Exactly solvable pieces for the mixed-spin (1/2, 2) Heisenberg model on a modulated honeycomb lattice, J = (1/2, −1/4, 1/4, 1)

Spins 1/2 (A, C and D sites) and 2 (B sites) sit on an infinite honeycomb lattice with a periodic pattern of couplings. Its 2D cell has four sites (A, B, C, D), and B(1,0) is B shifted by (1,0) cells. Each cell's six bonds form four symmetry classes:
class 1, J₁ = 1/2: A–B, A–B(1,0) (making chains)
class 2, J₂ = −1/4: A–C (making dimers)
class 3, J₃ = 1/4: C–D, C–D(1,0) (making chains)
class 4, J₄ = 1: B–D(0,1) (making dimers)
H = Σ J Sᵢ·Sⱼ counts each bond once, with ħ = 1. Bound the ground-state energy per site, e.

Decimal bounds are rounded outwards (lower ones down, upper ones up). Gaps and percentages come from the printed numbers.

Let cₖ be the mean of ⟨S·S⟩ over class k. The classes have 1/2, 1/4, 1/2 and 1/4 bonds per site, so e = (1/4)c₁ − (1/16)c₂ + (1/8)c₃ + (1/4)c₄. An operator inequality on a small piece, averaged over its symmetry copies, constrains c₁, c₂, c₃ and c₄ in any state. Minimizing e under such constraints gives a lower bound. A piece's sites are numbered as listed, and a sum of spins shares its letter with its quantum number.

Single bonds allow −3/2 ≤ c₁, c₄ ≤ 1 for spins 1/2 and 2 and −3/4 ≤ c₂, c₃ ≤ 1/4 for spins 1/2 and 1/2, so e ≥ −55/64, with the optimum c = (−3/2, 1/4, −3/4, −3/2).

Stars.
(a) On the two-arm star {A, B, B(1,0)}, K = S₂+S₃ and T = S₁+K give S₁·K = (1/2)T(T+1) − (1/2)K(K+1) − 3/8, with minimum −5/2 at (K, T) = (4, 7/2) (next −2 at (3, 5/2), then −3/2 at (2, 3/2)). Its two bonds of class 1 give 2c₁ ≥ −5/2, which the last optimum's −3 violates.
(b) On the two-arm star {D, C, B(0,−1)}, K = S₂+S₃ and T = S₁+K give S₁·K = (1/2)T(T+1) − (1/2)K(K+1) − 3/8, with minimum −7/4 at (K, T) = (5/2, 2) (next −5/4 at (3/2, 1), then 3/4 at (3/2, 2)). Its bonds 1–2 (class 3) and 1–3 (class 4) give c₃ + c₄ ≥ −7/4, which the last optimum's −9/4 violates.
By c₂ ≤ 1/4, c₄ ≥ −3/2, (a) and (b), e = (1/16)(−c₂) + (1/8)c₄ + (1/8)(2c₁) + (1/8)(c₃ + c₄) ≥ −1/64 − 3/16 − 5/16 − 7/32 = −47/64, now at c = (−5/4, 1/4, −1/4, −3/2).

Trial states give upper bounds.
Put B and D down and A and C up, reversing with each step along the second axis. Then 2 of 2, 0 of 1, 2 of 2 and 1 of 1 bonds are antiparallel, so c = (−1, 1/4, −1/4, −1) and e ≤ −35/64 < −0.5468.
On each antiparallel bond of class 1 or 4, with i up and j down, now apply exp(−2iθ SˣᵢSʸⱼ), and write s = sin θ, u = cos θ. These gates commute, and a partner of spin S shortens a site's mean spin by u^(2S). Summing 2S over a site's partners gives m = 8 (A), 3 (B), 0 (C) and 4 (D). With g = uᵐ⁻¹, a gated bond's ⟨S·S⟩ is multiplied by gᵢgⱼ + s(gᵢ + gⱼ), and any other's by u^(2S) for each partner that its ends don't share:
  c₁ = −u⁹ − su² − su⁷
  c₂ = (1/4)u⁸
  c₃ = −(1/4)u⁴
  c₄ = −u⁵ − su² − su³
At s = 0.23, c ≈ (−1.1910, 0.2012, −0.2242, −1.3028) and e ≤ −0.6640.

Each row keeps the pieces above it, except in the last column. Gaps run from the exact fractions above to the −0.6640 of the gated state, relative to its magnitude.
pieces added | inequalities kept for these pieces (the strongest for each left side) | e ≥ | gap | e ≥ from these and single bonds
single bonds | 8 | −0.8594 | 29% | −0.8594
stars | 10 | −0.7344 | 11% | −0.7344
Of the inequalities kept in all rows together, eight aren't printed above, as no bound in the table needs them.

So −0.7344 ≤ e ≤ −0.6640. The gated state leaves slack 0.0488 in c₂ ≤ 1/4, 0.1972 in c₄ ≥ −3/2, 0.1180 in (a) and 0.2230 in (b). Multiplied by 1/16, 1/8, 1/8 and 1/8, that is 4%, 35%, 21% and 40% of the gap of 0.0704. With e ≤ −0.6640, the inequalities above force −1.250 ≤ c₁ ≤ −0.968; c₄ ≤ −0.968.